Temple and Schur bounds for Ni₄ as a cubane

All 4 sites are Ni²⁺ (s = 1). H = Σ J Sᵢ·Sⱼ over 6 bonds (model values, cm⁻¹):
J = 10 on 3–4
J = 9 on 2–4
J = 8 on 1–2, 1–3, 2–3
J = 6 on 1–4
Bound E(S), the lowest energy of total spin S, and find the ground state's spin.

Bounds are rounded outwards (lower ones down, upper ones up), and the squared elements w and the terms of Schur's sum are rounded up. Errors and differences come from the printed numbers.

With S(…) summing spins, H is H₀ = 6 S₁·S₄ + 8 S(1,4)·S₃ + 8 S(1,3,4)·S₂ plus V = S₂·S₄ + 2 S₃·S₄. If S(1,4) and S(1,3,4) have spins a and b, H₀ has Kambe's levels ε = −a(a+1) + 4 S(S+1) − 28. Piece by piece,
  S₄·S(2,3) ≥ −1×(2 + 1) = −3
  S₃·S₄ ≥ −1×(1 + 1) = −2
Pairs in several pieces get their full J: 2×1 = 2 on 3–4. So V ≥ −3 − 2 = −5.

By Weyl, a sector's nth level is at least its nth ε − 5; ρ is this bound for n = 2. Its first Kambe state has ⟨H⟩ = η ≥ E, where each bond of V adds J × projection factors × the dot product of the groups it joins. V's squared elements w to other states follow from 6j symbols, and only nonzero ones are listed. Temple gives E ≥ η − Σw/(ρ − η) if η < ρ. The Schur complement gives E ≥ L if L < ρ and Σ w/(ε − 5 − L) ≤ η − L.

S = 0, 3 multiplets: (a, b) = (2, 1) at ε = −34, (1, 1) at −30, (0, 1) at −28.
  η = −34 + 1×(3/4)×(−2) + 2×(1/2)×(−3) = −38.5, and ρ = −35.
  To (1, 1) at −30: w = (1 − 2)²×5/12 < 0.4167
  Temple: E ≥ −38.5 − 0.4167/3.5 ≥ −38.6191.
  Schur: L = −38.6153 works, as 0.4167/3.6153 ≤ 0.11527 ≤ 0.1153.

S = 1, 6 multiplets: (a, b) = (2, 1) at ε = −26, (2, 2) at −26, (1, 0) at −22, (1, 1) at −22, …
  η = −26 + 1×(3/4)×(−1) + 2×(1/2)×(−3) = −29.75. The lowest ε is degenerate, so Weyl's E ≥ −31 stands.

Diagonalization certifies −38.56010 ≤ E(0) ≤ −38.56009. Errors from that upper end, relative to η − E ≈ −38.5 + 38.56009 = 0.06009, with Schur and Ritz keeping the lowest Kambe states exactly:
  Weyl: ≥ −39 (732%)
  Temple: ≥ −38.6191 (98.2%)
  1 state: ≥ −38.6153 (92%), ≤ −38.5 (100%)
  2 states: ≥ −38.56109 (1.7%), ≤ −38.5590 (1.8%)
Second-order perturbation theory, −38.5 − 0.4167/4 ≈ −38.6042, is too low by 73% of η − E.

For other spins Weyl gives E(2) ≥ −15 from (2, 1), E(3) ≥ 9 from (2, 2), E(4) ≥ 41 from (2, 3). So S = 0 is lowest, by between −31 + 38.56009 = 7.56009 and −29.75 + 38.5601 = 8.8101 cm⁻¹.